BH₃⁷⁺ as an even chain: a two-sided bound from Temple's inequality, with the next level bounded by Sturmians

An electron moves around these fixed nuclei, with positions (x, y, z) in bohr:
  1: charge 5 at (0, 0, −0.019)
  2: charge 1 at (0, 0, 0.381)
  3: charge 1 at (0, 0, 0.781)
  4: charge 1 at (0, 0, 1.181)
E is the ground-state energy. In atomic units, without the constant repulsion between the nuclei, H = −∇²/2 + V, where V is the sum over the nuclei of −(charge)/(distance from the nucleus). Write Δ for ∇².
A variational calculation with many Gaussians gives E ≈ −17.116 (computed). It guides the search, but the proof does not rely on it. The task is to bound E from both sides, without a basis set. Proved bounds are rounded outwards at each step, and the window comes from the printed bounds.

Let E₁ be the next level among states that are even in x and y, as the lowest one is. On these states (H − E)(H − E₁) ≥ 0, as no level lies between. For a trial state with mean ⟨H⟩ < E₁ and variance σ² = ⟨H²⟩ − ⟨H⟩², that gives
  ⟨H⟩ − σ²/(E₁ − ⟨H⟩) ≤ E ≤ ⟨H⟩ (Temple's inequality).
E₁ may be replaced by a proved lower bound that is still above ⟨H⟩, but not by a variational estimate, which is too high. So first bound E₁ from below.

Let T = (k² − ∇²)/2. By the Birman–Schwinger principle, H has as many levels below −k²/2 as −kT⁻¹V has eigenvalues above k. For one nucleus of charge Z, that operator's eigenvalues are Z/n, and its eigenfunctions are the Sturmians of shell n, which are hydrogen-like orbitals that all have the exponent k. Keep the shells n ≤ N on each nucleus, and raise its other eigenvalues to Z/(N + 1). In the inner product ⟨f|T|g⟩, that gives
  −kT⁻¹V ≤ C + F,
where the number C is the sum of Z/(N + 1) over the nuclei, and F is the sum of Z(1/n − 1/(N + 1)) times the projection on each shell that is kept. F has finite rank, so its eigenvalues are those of a small matrix of the Sturmians' overlaps. These are polynomials times exponentials, such as (1 + kR) exp(−kR) for two 1s Sturmians a distance R apart. If C plus F's second largest eigenvalue on these states is at most k, then E₁ ≥ −k²/2. Here are the smallest such k, rounded up, as shells are added:
  N | size of the matrix | C | k | F's two largest eigenvalues | −k²/2, rounded down
  1 | 4 | 4.000 | 4.78 | 2.624, 0.775 | −11.5
  2 | 12 | 2.667 | 4.26 | 3.677, 1.586 | −9.1
  3 | 28 | 2.000 | 4.16 | 4.260, 2.156 | −8.7
At k = 4.16, the condition was verified in interval arithmetic, which proves E₁ ≥ −8.7.

Terms that are alike share a coefficient, and are written as sums:
  Σ is over all the nuclei
  Σ_A is over nucleus 1
  Σ_B is over nucleus 2
  Σ_D is over nucleus 4
  Σ_K is over the pair (1, 2), 0.40 apart
  Σ_L is over the pair (2, 3), 0.40 apart
  Σ_M is over the pair (3, 4), 0.40 apart
Inside a sum, a is the electron's distance from the first nucleus and b from the second. So |∇a| = 1 and Δa = 2/a, and c = ∇a·∇b is the cosine of the angle between the directions to the two nuclei. Also r² = x² + y² + z².

Now take ψ = P, with P a combination of Slater-like functions, so that Hψ = VP − ΔP/2. The variance is the mean square of Hψ/ψ − ⟨H⟩, the deviation of the local energy. The tables of regions show where that is large, but do not steer the search. Each round scans a fixed list of functions, with exponents and constants sized from the variational calculation, skipping any that are nearly combinations of those in use. Of the candidates that do not raise ⟨H⟩ too far, it keeps the one that gives the least σ². The others shown are sampled afterwards, favouring a low σ² or ⟨H⟩ but leaving out near-ties with the one kept. These rounds are only computed, and the last state is then treated rigorously.

Using the computed E, draw an exponent at random near 0.9√(−2E), and round it. Start with equal orbitals on all the nuclei, P = Σ(exp(−5.5a)).
Then ⟨H⟩ ≈ −10.01 and σ² ≈ 250. Temple's correction is about 250/1.3 ≈ 190.

Round 1. The variance comes from these regions:
  region | probability | share of σ² | mean deviation there
  within 0.1 of nucleus 1 | 2% | 1% | −13
  within 0.1 of nucleus 2 | 2% | 23% | 33
  within 0.1 of nucleus 3 | 2% | 26% | 38
  within 0.1 of nucleus 4 | 2% | 30% | 49
  in between | 85% | 19% | −2
  over 0.5 from every nucleus | 7% | 1% | −7
Some of the candidates have these Laplacians:
  f = Σ_K(exp(−5.5a)/(1 + b)), Δf = Σ_K((−11/(a(1 + b)) + 30.25/(1 + b) − 2/(b(1 + b)²) + 11c/(1 + b)² + 2/(1 + b)³) exp(−5.5a)).
  f = Σ_L((a − b)² exp(−2.75a − 2.75b)), Δf = Σ_L((4(a − b)/a − 5.5(a − b)²/a − 4(a − b)/b − 5.5(a − b)²/b + 4(1 − c) + 15.125(1 + c)(a − b)²) exp(−2.75a − 2.75b)).
  f = Σ_M(exp(−5.5a)/(1 + b)), Δf = Σ_M((−11/(a(1 + b)) + 30.25/(1 + b) − 2/(b(1 + b)²) + 11c/(1 + b)² + 2/(1 + b)³) exp(−5.5a)).
  f = Σ_K((a² − b²) exp(−15a)), Δf = Σ_K((−90a + 30b²/a + 225a² − 225b² + 60bc) exp(−15a)).
  f = Σ_A(a² exp(−5.5a)), Δf = Σ_A((6 − 33a + 30.25a²) exp(−5.5a)).
With the coefficients that minimize σ² for each of the 90 candidates, the results include:
  function | its coefficient | ⟨H⟩ | σ²
  Σ_K(exp(−5.5a)/(1 + b)) | 74 | −16.86 | 12.6
  Σ_L((a − b)² exp(−2.75a − 2.75b)) | −9.0 | −10.34 | 169
  Σ_M(exp(−5.5a)/(1 + b)) | −0.34 | −10.46 | 245
  Σ_K((a² − b²) exp(−15a)) | no gain (meaning under about 1%)
  Σ_A(a² exp(−5.5a)) | 170 | −10.50 | 56.8
Keep Σ_K(exp(−5.5a)/(1 + b)). Rounded, P = Σ(exp(−5.5a)) + 70 Σ_K(exp(−5.5a)/(1 + b)).
Then ⟨H⟩ ≈ −16.9 and σ² ≈ 13. Temple's correction is about 13/8.2 ≈ 1.6.

Round 2. The variance comes from these regions:
  region | probability | share of σ² | mean deviation there
  within 0.1 of nucleus 1 | 10% | 61% | 6
  within 0.1 of nucleus 2 | 1% | 1% | 3
  within 0.1 of nucleus 3 | under 0.5% | 1% | 17
  within 0.1 of nucleus 4 | under 0.5% | 2% | 50
  in between | 84% | 32% | −0.6
  over 0.5 from every nucleus | 5% | 3% | −2.7
Some of the candidates have these Laplacians:
  f = Σ_A(a² exp(−10a)), Δf = Σ_A((6 − 60a + 100a²) exp(−10a)).
  f = r² exp(−5.5√(0.2 + r²)), Δf = (6 + 30.25r⁴/(0.2 + r²) + 5.5r⁴/((0.2 + r²)√(0.2 + r²)) − 38.5r²/√(0.2 + r²)) exp(−5.5√(0.2 + r²)).
  f = z² exp(−5.5√(0.2 + r²))/(0.2 + r²), Δf = (2/(0.2 + r²) − 38.5z²/((0.2 + r²)√(0.2 + r²)) − 14z²/(0.2 + r²)² + 30.25r²z²/(0.2 + r²)² + 27.5r²z²/((0.2 + r²)²√(0.2 + r²)) + 8r²z²/(0.2 + r²)³) exp(−5.5√(0.2 + r²)).
  f = exp(−5.5√(0.2 + r²)), Δf = (30.25r²/(0.2 + r²) + 5.5r²/((0.2 + r²)√(0.2 + r²)) − 16.5/√(0.2 + r²)) exp(−5.5√(0.2 + r²)).
  f = Σ_M(exp(−5.5a)/(0.3 + b)), Δf = Σ_M((−11/(a(0.3 + b)) + 30.25/(0.3 + b) − 2/(b(0.3 + b)²) + 11c/(0.3 + b)² + 2/(0.3 + b)³) exp(−5.5a)).
  f = Σ_K((a + b) exp(−2.75a − 2.75b)), Δf = Σ_K((2/a − 5.5(a + b)/a + 2/b − 5.5(a + b)/b − 11(1 + c) + 15.125(1 + c)(a + b)) exp(−2.75a − 2.75b)).
  f = Σ_L(exp(−4.4a − 1.1b)), Δf = Σ_L((−8.8/a − 2.2/b + 1.21(17 + 8c)) exp(−4.4a − 1.1b)).
With the coefficients that minimize σ² for each of the 89 candidates, the results include:
  function | its coefficient | ⟨H⟩ | σ²
  Σ_A(a² exp(−10a)) | 490 | −17.000 | 4.78
  r² exp(−5.5√(0.2 + r²)) | 140 | −16.961 | 9.79
  z² exp(−5.5√(0.2 + r²))/(0.2 + r²) | 89 | −16.937 | 10.9
  exp(−5.5√(0.2 + r²)) | 95 | −17.080 | 1.60
  Σ_M(exp(−5.5a)/(0.3 + b)) | −0.50 | −16.871 | 12.4
  Σ_K((a + b) exp(−2.75a − 2.75b)) | 77 | −17.065 | 1.06
  Σ_L(exp(−4.4a − 1.1b)) | 16 | −16.907 | 11.6
Keep Σ_K((a + b) exp(−2.75a − 2.75b)). Rounded, P = Σ(exp(−5.5a)) + 160 Σ_K(exp(−5.5a)/(1 + b)) + 77 Σ_K((a + b) exp(−2.75a − 2.75b)).
Then ⟨H⟩ ≈ −17.06 and σ² ≈ 1.1. Temple's correction is about 1.1/8.4 ≈ 0.13.

Round 3. The variance comes from these regions:
  region | probability | share of σ² | mean deviation there
  within 0.1 of nucleus 1 | 7% | 16% | −0.1
  within 0.1 of nucleus 2 | 1% | 1% | −0.1
  within 0.1 of nucleus 4 | under 0.5% | 2% | 21
  over 0.5 from every nucleus | 9% | 14% | 1.1
  elsewhere | 83% | 67% | −0.1
Some of the candidates have these Laplacians:
  f = Σ_A(exp(−15a)), Δf = Σ_A((225 − 30/a) exp(−15a)).
  f = exp(−10√(0.2 + r²)), Δf = (100r²/(0.2 + r²) + 10r²/((0.2 + r²)√(0.2 + r²)) − 30/√(0.2 + r²)) exp(−10√(0.2 + r²)).
  f = Σ_L((a² − b²) exp(−10a)), Δf = Σ_L((−60a + 20b²/a + 100a² − 100b² + 40bc) exp(−10a)).
  f = z exp(−10√(0.2 + r²)), Δf = (100r²z/(0.2 + r²) + 10r²z/((0.2 + r²)√(0.2 + r²)) − 50z/√(0.2 + r²)) exp(−10√(0.2 + r²)).
With the coefficients that minimize σ² for each of the 88 candidates, the results include:
  function | its coefficient | ⟨H⟩ | σ²
  Σ_A(a² exp(−5.5a)) | −58 | −17.065 | 0.894
  Σ_A(exp(−15a)) | −2.0 | −17.078 | 0.937
  exp(−10√(0.2 + r²)) | 290 | −17.088 | 0.796
  Σ_L((a² − b²) exp(−10a)) | no gain
  z exp(−10√(0.2 + r²)) | −1600 | −17.092 | 0.667
Keep z exp(−10√(0.2 + r²)). Rounded, P = Σ(exp(−5.5a)) + 190 Σ_K(exp(−5.5a)/(1 + b)) + 90 Σ_K((a + b) exp(−2.75a − 2.75b)) − 1600z exp(−10√(0.2 + r²)).
Then ⟨H⟩ ≈ −17.088 and σ² ≈ 0.68. Temple's correction is about 0.68/8.4 ≈ 0.081.

Round 4. The variance comes from these regions:
  region | probability | share of σ² | mean deviation there
  within 0.1 of nucleus 1 | 7% | 26% | within ±0.05
  within 0.1 of nucleus 2 | 1% | 1% | −0.5
  within 0.1 of nucleus 3 | under 0.5% | 1% | −3.7
  within 0.1 of nucleus 4 | under 0.5% | 2% | 19
  in between | 83% | 47% | −0.1
  over 0.5 from every nucleus | 9% | 23% | 1.1
Some of the candidates have these Laplacians:
  f = Σ_K((a + b)² exp(−2.75a − 2.75b)), Δf = Σ_K((4(a + b)/a − 5.5(a + b)²/a + 4(a + b)/b − 5.5(a + b)²/b + 4(1 + c) − 22(1 + c)(a + b) + 15.125(1 + c)(a + b)²) exp(−2.75a − 2.75b)).
  f = Σ_B(a exp(−15a)), Δf = Σ_B((2/a − 60 + 225a) exp(−15a)).
  f = Σ_D(a exp(−5.5a)), Δf = Σ_D((2/a − 22 + 30.25a) exp(−5.5a)).
  f = Σ_K(exp(−5.5b)/(1 + a)), Δf = Σ_K((−11/(b(1 + a)) + 30.25/(1 + a) − 2/(a(1 + a)²) + 11c/(1 + a)² + 2/(1 + a)³) exp(−5.5b)).
With the coefficients that minimize σ² for each of the 87 candidates, the results include:
  function | its coefficient | ⟨H⟩ | σ²
  Σ_K((a + b)² exp(−2.75a − 2.75b)) | −44 | −17.109 | 0.398
  Σ_B(a exp(−15a)) | no gain
  Σ_D(a exp(−5.5a)) | no gain
  Σ_K(exp(−5.5b)/(1 + a)) | 1.2 | −17.093 | 0.658
  Σ_A(a² exp(−5.5a)) | −75 | −17.099 | 0.464
Keep Σ_K((a + b)² exp(−2.75a − 2.75b)). Rounded, P = Σ(exp(−5.5a)) + 290 Σ_K(exp(−5.5a)/(1 + b)) + 170 Σ_K((a + b) exp(−2.75a − 2.75b)) − 3000z exp(−10√(0.2 + r²)) − 40 Σ_K((a + b)² exp(−2.75a − 2.75b)).
Then ⟨H⟩ ≈ −17.108 and σ² ≈ 0.40. Temple's correction is about 0.40/8.4 ≈ 0.048.

Round 5. The variance comes from these regions:
  region | probability | share of σ² | mean deviation there
  within 0.1 of nucleus 1 | 8% | 36% | within ±0.05
  within 0.1 of nucleus 2 | 1% | 2% | 0.8
  within 0.1 of nucleus 3 | under 0.5% | 3% | −6
  within 0.1 of nucleus 4 | under 0.5% | 1% | 16
  in between | 83% | 53% | within ±0.05
  over 0.5 from every nucleus | 8% | 5% | 0.1
Some of the candidates have these Laplacians:
  f = Σ_K(b exp(−5.5a)), Δf = Σ_K((2/b − 11b/a + 30.25b − 11c) exp(−5.5a)).
  f = Σ_D(exp(−5.5a)/(1 + a)), Δf = Σ_D((−11/(a(1 + a)) + 30.25/(1 + a) − 2/(a(1 + a)²) + 11/(1 + a)² + 2/(1 + a)³) exp(−5.5a)).
  f = Σ_K(exp(−2.75a − 2.75b)/(a + b)), Δf = Σ_K((−5.5/(a(a + b)) − 5.5/(b(a + b)) + 15.125(1 + c)/(a + b) − 2/(a(a + b)²) − 2/(b(a + b)²) + 11(1 + c)/(a + b)² + 4(1 + c)/(a + b)³) exp(−2.75a − 2.75b)).
  f = Σ_B(a² exp(−5.5a)), Δf = Σ_B((6 − 33a + 30.25a²) exp(−5.5a)).
  f = Σ_L((a² − b²) exp(−15a)), Δf = Σ_L((−90a + 30b²/a + 225a² − 225b² + 60bc) exp(−15a)).
  f = Σ_L(a exp(−5.5b)), Δf = Σ_L((2/a − 11a/b + 30.25a − 11c) exp(−5.5b)).
With the coefficients that minimize σ² for each of the 86 candidates, the results include:
  function | its coefficient | ⟨H⟩ | σ²
  Σ_K(b exp(−5.5a)) | 35 | −17.112 | 0.236
  Σ_D(exp(−5.5a)/(1 + a)) | −0.68 | −17.109 | 0.389
  Σ_K(exp(−2.75a − 2.75b)/(a + b)) | −1.7 | −17.110 | 0.358
  Σ_B(a² exp(−5.5a)) | 37 | −17.108 | 0.386
  exp(−10√(0.2 + r²)) | 220 | −17.112 | 0.351
  Σ_L((a² − b²) exp(−15a)) | no gain
  Σ_L(a exp(−5.5b)) | 13 | −17.110 | 0.366
Keep Σ_K(b exp(−5.5a)). Rounded, P = Σ(exp(−5.5a)) + 220 Σ_K(exp(−5.5a)/(1 + b)) + 140 Σ_K((a + b) exp(−2.75a − 2.75b)) − 1000z exp(−10√(0.2 + r²)) − 46 Σ_K((a + b)² exp(−2.75a − 2.75b)) + 35 Σ_K(b exp(−5.5a)).
Then ⟨H⟩ ≈ −17.111 and σ² ≈ 0.24. Temple's correction is about 0.24/8.4 ≈ 0.029.
One more round still finds a gain, but only five rounds were planned, so stop here.

For the last state kept, integration with interval arithmetic on boxes, with separate bounds at the nuclei and far away, gives −17.1125 ≤ ⟨H⟩ ≤ −17.1096 and σ² ≤ 0.241. Temple's correction is at most 0.241/8.40 ≤ 0.0287, which proves −17.1412 ≤ E ≤ −17.1096, a window of 0.032.